Casimir bounds for spins 1 on a 13-site fragment of the face-centred cubic lattice

All 13 sites have spin s = 1. H = Σ J Sᵢ·Sⱼ over 30 bonds:
J = 1 on 1–4, 1–5, 2–3, 2–4, 2–6, 2–7, 2–8, 3–5, 3–6, 3–8, 3–9, 4–5, 4–7, 4–8, 5–8, 5–9, 6–8, 6–11, 6–12, 7–8, 7–10, 7–11, 8–9, 8–11, 8–12, 9–12, 9–13, 10–11, 11–12, 12–13
Bound E₀, the lowest of its 1,594,323 energies, by splitting H into solvable pieces.

Bounds are rounded outwards (lower ones down, upper ones up). Gaps, the slack and its shares come from the printed numbers.

If H is a sum of pieces, E₀ is at least the sum of their lowest eigenvalues. S(A) sums the spins on the sites A, so S(A)² = Σ s(s+1) + 2Σ Sᵢ·Sⱼ. Two such spins of sizes a and b, coupled to c (written a ⊗ b → c), have S(A)·S(B) = [c(c+1) − a(a+1) − b(b+1)]/2. Images are under the 6 symmetries generated by (2 3)(4 5)(7 9)(10 13)(11 12) and (1 10)(3 6)(4 7)(5 11)(9 12).

Minimizing each bond, E₀ ≥ −30×1×(1 + 1) = −60. That would need S₈·S(2…7,9,11,12) = −9×2 = −18, below its minimum −10.

A star is a site with some of its neighbours. A linear program shares the couplings among stars:
  0.5 S₈·S(2…7,9,11,12) ≥ −0.5×1×(9 + 1) = −5
  0.5 S₂·S(3,4,6,7,8) ≥ −0.5×1×(5 + 1) = −3; likewise S₃·S(2,5,6,8,9) and S₆·S(2,3,8,11,12)
  0.5 S₄·S(1,2,5,7,8) ≥ −0.5×1×(5 + 1) = −3 [6 images]
  0.5 S₁·S(4,5) ≥ −0.5×1×(2 + 1) = −1.5; likewise S₁₀·S(7,11) and S₁₃·S(9,12)
Pairs in several pieces get their full J: 2×0.5 = 1 on 1–4, 2–3, 2–4, 2–8, 4–5, 4–7, 4–8 (and pairs equivalent by symmetry). So E₀ ≥ −5 − 3×3 − 6×3 − 3×1.5 = −36.5. No weights do better: ⟨Sᵢ·Sⱼ⟩ = −1.5 on 1–4, 2–3; −1 on 2–4, 2–8, 4–5; −4/3 on 4–7; −7/6 on 4–8 (and images) obeys all such inequalities at this energy. But it makes S(2,3,6,8)² = 8 + 2×(−3×1.5 − 3×1) = −7, below its minimum 0.

Adding triangles and tetrahedra:
  0.5 S(2,4,7,8)² ≥ 0; likewise S(3,5,8,9)² and S(6,8,11,12)²
  0.5 S(1,4,5)² ≥ 0; likewise S(7,10,11)² and S(9,12,13)²
  0.5 S(2,3,6)² ≥ 0
Subtract the squares' s(s+1) terms, 12×2 = 24. So E₀ ≥ −24. Bicliques such as S(2,8)·S(3,4,6,7) gain nothing.

S(A)², S(B)² and S(A)·S(B) commute, so mixed pieces are solvable too, bonded or not:
  0.16 S₈·S(4,5,7,9,11,12) + 0.018 S(4,5,7,9,11,12)² is least at 1 ⊗ 4 → 3: 0.16×(−5) + 0.018×20 = −0.44
  0.408 S₂·S(3,4,6,7,8) + 0.068 S(3,4,6,7,8)² is least at 1 ⊗ 3 → 2: 0.408×(−4) + 0.068×12 = −0.816 [3 images]
  −0.092 S₂·S(5,8,9,11,12) + 0.016 S(5,8,9,11,12)² is least at 1 ⊗ 2 → 3: −0.092×2 + 0.016×6 = −0.088 [3 images]
  0.338 S₄·S(1,2,5,7,8) + 0.062 S(1,2,5,7,8)² is least at 1 ⊗ 2 → 1: 0.338×(−3) + 0.062×6 = −0.642 [6 images]
  −0.034 S(4,7)·S(3,5,6,9) + 0.01 S(4,7)² + 0.012 S(3,5,6,9)² is least at 2 ⊗ 2 → 4: −0.034×4 + 0.01×6 + 0.012×6 = −0.004 [6 images]
  −0.124 S(1,4)·S(3,8,9) + 0.042 S(1,4)² + 0.041 S(3,8,9)² is least at 2 ⊗ 3 → 5: −0.124×6 + 0.042×6 + 0.041×12 = 0 [6 images]
  0.096 S(1,8)·S(4,5) + 0.072 S(4,5)² is least at 2 ⊗ 2 → 0: 0.096×(−6) + 0.072×6 = −0.144 [3 images]
  0.358 S₁·S(4,5) + 0.09 S(4,5)² is least at 1 ⊗ 1 → 0: 0.358×(−2) + 0.09×2 = −0.536 [3 images]
Pairs in several pieces get their full J: 0.124 − 0.124 = 0 on 1–2, 1–7; 0.358 + 0.338 + 0.124 + 0.096 + 0.084 = 1 on 1–4; 2×0.124 − 2×0.124 = 0 on 1–8; 2×0.408 + 0.136 + 2×0.024 = 1 on 2–3; 0.408 + 0.338 + 0.124 + 0.082 + 2×0.024 = 1 on 2–4; 0.136 + 0.124 + 0.024 − 2×0.034 − 0.092 − 0.124 = 0 on 2–5; 0.408 + 2×0.136 + 2×0.124 + 2×0.082 − 0.092 = 1 on 2–8; 0.136 + 0.024 − 2×0.034 − 0.092 = 0 on 2–9; 2×0.338 + 0.18 + 0.144 + 0.036 + 0.032 − 2×0.034 = 1 on 4–5; 2×0.338 + 0.136 + 0.036 + 2×0.032 + 2×0.024 + 2×0.02 = 1 on 4–7; 0.338 + 0.16 + 0.136 + 2×0.124 + 0.096 + 0.082 + 2×0.032 − 0.124 = 1 on 4–8; 0.124 + 0.036 + 0.032 − 2×0.034 − 0.124 = 0 on 4–9; 0.036 + 0.032 − 2×0.034 = 0 on 4–12 (and pairs equivalent by symmetry). Subtract the squares' s(s+1) terms, 5.85×2 = 11.7. So E₀ ≥ −0.44 − 3×0.816 − 3×0.088 − 6×0.642 − 6×0.004 − 3×0.144 − 3×0.536 − 11.7 = −20.768.

Any state's mean energy bounds E₀ from above. A collinear state with 4, 6, 8, 9, 10 down frustrates 1–5, 2–3, 2–7, 3–5, 4–8, 6–8, 7–11, 8–9, 11–12, 12–13 and gives −20×1 + 10×1 = −10. In a coupled state Sᵢ acts as gᵢS(A) (projection theorem), with g = 1 at first. Joining A to B adds the energy K times the product S(A)·S(B), where K = Σ J gᵢgⱼ over the bonds between them:
  Align S(7,11) to 2: g = 1/2, inner bonds 1×1 = 1.
  Align S(8,10) to 2: g = 1/2.
  S₁ with S₅, 1 ⊗ 1 → 1: product (2 − 2 − 2)/2 = −1, K = 1, energy −1; g scales by 1/2 and 1/2.
  S₉ with S₁₃, 1 ⊗ 1 → 1: product (2 − 2 − 2)/2 = −1, K = 1, energy −1; g scales by 1/2 and 1/2.
  S₆ with S(9,13), 1 ⊗ 1 → 2: product (6 − 2 − 2)/2 = 1, K = 0, energy 0; g scales by 1/2 and 1/2.
  S(6,9,13) with S₁₂, 2 ⊗ 1 → 1: product (2 − 6 − 2)/2 = −3, K = 1×(1/2) + 2×1×(1/4) = 1, energy −3; g scales by (6 − 3)/2 = 3/2 and −1/2.
  S₃ with S(6,9,12,13), 1 ⊗ 1 → 1: product (2 − 2 − 2)/2 = −1, K = 1×(3/4) + 1×(3/8) = 1.125, energy −1.125; g scales by 1/2 and 1/2.
  S(7,11) with S(8,10), 2 ⊗ 2 → 0: product (0 − 6 − 6)/2 = −6, K = 4×1×(1/2)×(1/2) = 1, energy −6.
  S(1,5) with S₂, 1 ⊗ 1 → 2: product (6 − 2 − 2)/2 = 1, K = 0, energy 0; g scales by 1/2 and 1/2.
  S(3,6,9,12,13) with S₄, 1 ⊗ 1 → 2: product (6 − 2 − 2)/2 = 1, K = 0, energy 0; g scales by 1/2 and 1/2.
  S(1,2,5) with S(3,4,6,9,12,13), 2 ⊗ 2 → 0: product (0 − 6 − 6)/2 = −6, K = 3×1×(1/4)×(1/2) + 1×(1/2)×(1/2) + 1×(3/16)×(1/2) + 1×(1/4)×(1/4) + 1×(3/32)×(1/4) = 103/128, energy −309/64.
So E₀ ≤ 1 − 2×1 − 3 − 1.125 − 6 − 309/64 = −1021/64, with S = 0.

method | certified E₀ | relative gap to −17.869
30 bonds | ≥ −60.000 | 236%
+ 739 stars | ≥ −36.500 | 104%
+ 26 triangles and tetrahedra | ≥ −24.000 | 34%
+ 69 bicliques | ≥ −24.000 | 34%
31 pieces as above | ≥ −20.768 | 16%
best mixed pieces found on pairs, ≤ 6 connected sites, stars or bicliques (0.2 s) | ≥ −20.658 | 16%
SDP, ⟨O†O⟩ ≥ 0 for O linear in the spins (17 moments, <0.1 s) | ≥ −24.001 | 34%
SDP, O quadratic (566 moments, 0.8 s) | ≥ −19.183 | 7.4%
collinear | ≤ −10.000 | 44%
coupled | ≤ −15.953 | 11%
matrix-product state (80 multiplets kept, S = 0, 3 s) | ≤ −17.869 | 0

Uncertified ⟨Sᵢ·Sⱼ⟩, averaged over images, in the matrix-product state (coupled state in brackets): −1.083 (−1.083) on 1–4, −0.797 (−0.688) on 2–3, −0.568 (−0.625) on 2–4, −0.067 (0.000) on 2–8, −0.187 (−0.167) on 4–5, −0.408 (−0.047) on 4–7, −0.597 (−0.500) on 4–8. The last split's slack, −17.869 + 20.768 = 2.899, divides among its pieces by how far their means in that state (from unrounded correlations) exceed their minima:
piece | mean | minimum | share with images
−0.124 S(1,4)·S(3,8,9) + 0.042 S(1,4)² + 0.041 S(3,8,9)² | 0.14 | 0 | 29%
0.338 S₄·S(1,2,5,7,8) + 0.062 S(1,2,5,7,8)² | −0.546 | −0.642 | 20%
0.408 S₂·S(3,4,6,7,8) + 0.068 S(3,4,6,7,8)² | −0.682 | −0.816 | 14%
0.358 S₁·S(4,5) + 0.09 S(4,5)² | −0.449 | −0.536 | 9%
−0.034 S(4,7)·S(3,5,6,9) + 0.01 S(4,7)² + 0.012 S(3,5,6,9)² | 0.039 | −0.004 | 9%
0.096 S(1,8)·S(4,5) + 0.072 S(4,5)² | −0.062 | −0.144 | 8%
−0.092 S₂·S(5,8,9,11,12) + 0.016 S(5,8,9,11,12)² | −0.008 | −0.088 | 8%
0.16 S₈·S(4,5,7,9,11,12) + 0.018 S(4,5,7,9,11,12)² | −0.361 | −0.44 | 3%